OHe⁹⁺ at a bond length of 0.4, 5gπ state: a lower bound for an excited state, by cutting at its nodes

An electron moves around two fixed nuclei on the z axis: A, of charge 8, at z = −0.2, and B, of charge 2, at z = 0.2. Its distances are a from A and b from B. In atomic units, without the constant Coulomb energy between A and B,
  H = −∇²/2 + V, with V = −8/a − 2/b.
Use the prolate spheroidal coordinates λ = 5(a + b)/2 and μ = 5(a − b)/2, and let p = λ² − μ², so that λ ≥ 1, −1 ≤ μ ≤ 1 and V = 30μ/p − 50λ/p. The eigenfunctions with angular momentum 1 about the axis can be taken to be (x + iy) times a function of λ times a function of μ. E is the energy of the one with no nodes in λ and three nodes in μ, named here by its united-atom limit. Numerically, E ≈ −2.00505 (computed). The task is to prove E ≥ −2.01 without a basis set.

With the factor x + iy taken out, 0.08p(H + 2.01) acts as the sum of
  L = −(λ² − 1)∂²/∂λ² − 4λ∂/∂λ + 0.1608λ² − 4λ and
  M = −(1 − μ²)∂²/∂μ² + 4μ∂/∂μ + 2.4μ − 0.1608μ².
Let F be L's eigenvalue with no nodes, and G be M's with three nodes. If −2.01 is replaced by a higher energy, F + G falls, because p > 0, and it vanishes at E. So the claim is that F + G ≥ 0. Numerically F ≈ −17.8995 and G ≈ 17.9545, so the two lower bounds can afford to lose 0.0550 between them.

To bound an eigenvalue with n nodes, cut the range at any n points. Vanishing there is n conditions, so by the min–max principle the eigenvalue is at least the lowest of the pieces' own lowest eigenvalues, for functions that vanish at the cuts. Nothing is lost if the cuts are at the true nodes. By Barta's inequality, a piece's lowest eigenvalue is at least the infimum of w = Lφ/φ, or Mφ/φ, for any smooth φ that is positive inside it. Take φ to be exp(−S) times a factor that vanishes at the cuts, with separate coefficients in S on each piece. Each round works on one variable, and first tries moving its cuts, if any are free to move. If there are none, or that wins back too little of the loss, it adds a term instead. The terms to try are drawn at random from a short list, with some constants sized from the computed mean of λ. They are judged by the total over the pieces, since moving the cuts can share out a gain. Optimized values are only computed. The losses come from the printed numbers, as does the final percentage, which is rounded up.

λ needs no cut.
On λ ≥ 1, with φ = exp(−αλ),
  w = −α²(λ² − 1) + (4α − 4)λ + 0.1608λ².
The best choice is α ≈ 0.162, for which inf w ≈ −20.85.

First cut μ at the nodes of the united atom's spherical harmonic, μ = −0.65, 0 and 0.65.
On −1 ≤ μ ≤ −0.65, with φ = (−0.65 − μ) exp(−αμ),
  w = −α²(1 − μ²) + (2.4 − 4α)μ − 0.1608μ² − 2α(1 − μ²)/(−0.65 − μ) − 4μ/(−0.65 − μ).
The best choice is α ≈ 1.75, for which inf w ≈ 15.08.
On −0.65 ≤ μ ≤ 0, with φ = −μ(0.65 + μ) exp(−αμ),
  w = −α²(1 − μ²) + (2.4 − 4α)μ − 0.1608μ² + (−2 + 2.6μ + 10μ²)/(μ(0.65 + μ)) − 2α(1 − μ²)(−0.65 − 2μ)/(μ(0.65 + μ)).
The best choice is α ≈ 0.997, for which inf w ≈ 16.54.
On 0 ≤ μ ≤ 0.65, with φ = μ(0.65 − μ) exp(−αμ),
  w = −α²(1 − μ²) + (2.4 − 4α)μ − 0.1608μ² − (−2 − 2.6μ + 10μ²)/(μ(0.65 − μ)) + 2α(1 − μ²)(0.65 − 2μ)/(μ(0.65 − μ)).
The best choice is α ≈ −0.884, for which inf w ≈ 18.15.
On 0.65 ≤ μ ≤ 1, with φ = (μ − 0.65) exp(−αμ),
  w = −α²(1 − μ²) + (2.4 − 4α)μ − 0.1608μ² + 2α(1 − μ²)/(μ − 0.65) + 4μ/(μ − 0.65).
The best choice is α ≈ −1.64, for which inf w ≈ 19.20.

Round 1. The bounds lose 3.0 on F and 2.9 on G, so work on F. The best S is about 0.16λ, for which w is −3.2, −11.3, −18.2, −13.1 and 105.5 at λ = 1, 4, 8, 20 and 43. Try another term in S:
  term | inf w
  λ² | not tried, as it would send w to −∞ for large λ
  ln(1 + λ) | −18.134
  1/λ | −20.173
  ln(10 + λ) | −19.256
  1/(1 + λ) | −19.204
Keep ln(1 + λ), so that S = αλ + β ln(1 + λ).

Round 2. The bounds lose 0.23 on F and 2.9 on G, so work on G. The lowest piece is −1 ≤ μ ≤ −0.65. A piece's level rises as it shrinks, so adjust the cuts numerically, towards equal bounds. Rounded, the new cuts are at μ = −0.684, −0.059 and 0.614, and inf w on the pieces is 17.26, 17.29, 17.28 and 17.25.

Round 3. The bounds lose 0.23 on F and 0.70 on G, so work on G. An attempt to move the cuts gains little. The piece whose bound is furthest below its own computed level is −0.059 ≤ μ ≤ 0.614, where the best S is about −0.72μ, for which w is 54.99, 19.07, 17.28, 18.08 and 22.46 at μ = −0.03, 0.12, 0.28, 0.43 and 0.56. Try another term in S:
  term | inf w on each piece
  ln(1 + μ²) | 17.54, 18.13, 18.24, 17.54
  μ⁴ | 17.58, 17.57, 17.51, 17.57
  μ³ | 17.61, 17.71, 17.68, 17.60
  ln(2 + μ) | 17.60, 17.80, 18.16, 17.66
  μ⁶ | 17.53, 17.41, 17.35, 17.51
Keep ln(1 + μ²), which has the highest total, so that S = αμ + β ln(1 + μ²).

Round 4. The bounds lose 0.23 on F and 0.41 on G, so work on G. The lowest piece is −1 ≤ μ ≤ −0.684. A piece's level rises as it shrinks, so adjust the cuts numerically, towards equal bounds. Rounded, the new cuts are at μ = −0.6881, −0.0595 and 0.6199, and inf w on the pieces is 17.840, 17.836, 17.834 and 17.840.

Round 5. The bounds lose 0.23 on F and 0.12 on G, so work on F. The best S is about 0.4009λ − 3.21 ln(1 + λ), for which w is −8.66, −16.23, −17.92, −17.48 and −13.96 at λ = 1, 4, 8, 20 and 43. Try another term in S:
  term | inf w
  ln(10 + λ) | −17.9255
  λ³ | not tried, as it would send w to −∞ for large λ
  λ² | not tried, as it would send w to −∞ for large λ
Keep ln(10 + λ), so that S = αλ + β ln(1 + λ) + γ ln(10 + λ).

Round 6. The bounds lose 0.026 on F and 0.12 on G, so work on G. An attempt to move the cuts gains little. The piece whose bound is furthest below its own computed level is 0.6199 ≤ μ ≤ 1, where the best S is about −6.939μ + 5.5 ln(1 + μ²), for which w is 19.27, 18.48, 17.93, 17.87 and 18.25 at μ = 0.64, 0.72, 0.81, 0.89 and 0.97. Try another term in S:
  term | inf w on each piece
  μ⁴ | 18.007, 17.840, 17.838, 18.007
  1/(2 + μ) | 18.001, 17.839, 17.834, 18.012
  μ³ | 18.011, 17.838, 17.842, 18.013
  ln(2 + μ) | 18.007, 17.839, 17.836, 18.012
Keep μ³, which has the highest total, so that S = αμ + β ln(1 + μ²) + γμ³.

Round 7. The bounds lose 0.026 on F and 0.12 on G, so work on G. The lowest piece is −0.6881 ≤ μ ≤ −0.0595. A piece's level rises as it shrinks, so adjust the cuts numerically, towards equal bounds. Rounded, the new cuts are at μ = −0.68704, −0.05967 and 0.61832, and inf w on the pieces is 17.9318, 17.9314, 17.9320 and 17.9317.

Round 8. The bounds lose 0.026 on F and 0.023 on G, so work on F. The best S is about 0.38263λ − 4.164 ln(1 + λ) + 2 ln(10 + λ), for which w is −9.909, −17.415, −17.925, −17.858 and −12.069 at λ = 1, 4, 8, 20 and 43. Try another term in S:
  term | inf w
  1/λ | −17.9010
  1/(1 + λ) | −17.9034
  1/(10 + λ) | −17.9140
  ln(λ) | −17.9006
Keep ln(λ), so that S = αλ + β ln(1 + λ) + γ ln(10 + λ) + δ ln(λ).

The bounds are now about −17.9006 and 17.9314, whose sum is safely positive. So it is enough to prove F ≥ −17.92 and G ≥ 17.92. On each piece, try subsets of the terms, and keep the fewest that leave room for rounding. Round their coefficients one at a time, optimizing the rest again. With these rounded coefficients, each piece's inequality is one for a polynomial on an interval, and is proved by Bernstein subdivision:
  λ ≥ 1: φ = exp(−S) with S = 0.4006λ − 2.97 ln(λ) gives w ≥ −17.92
  −1 ≤ μ ≤ −0.68704: φ = (−0.68704 − μ) exp(−S) with S = 6.876μ + 4.2 ln(1 + μ²) − 0.25μ³ gives w ≥ 17.92
  −0.68704 ≤ μ ≤ −0.05967: φ = (0.68704 + μ)(−0.05967 − μ) exp(−S) with S = 1.74μ + 0.75 ln(1 + μ²) gives w ≥ 17.92
  −0.05967 ≤ μ ≤ 0.61832: φ = (0.05967 + μ)(0.61832 − μ) exp(−S) with S = −1.125μ + 0.65 ln(1 + μ²) gives w ≥ 17.92
  0.61832 ≤ μ ≤ 1: φ = (μ − 0.61832) exp(−S) with S = −4.833μ + 2.9 ln(1 + μ²) + 0.21μ³ gives w ≥ 17.92
Hence F + G ≥ 0, and E ≥ −2.01, which is within 0.25% of the computed E.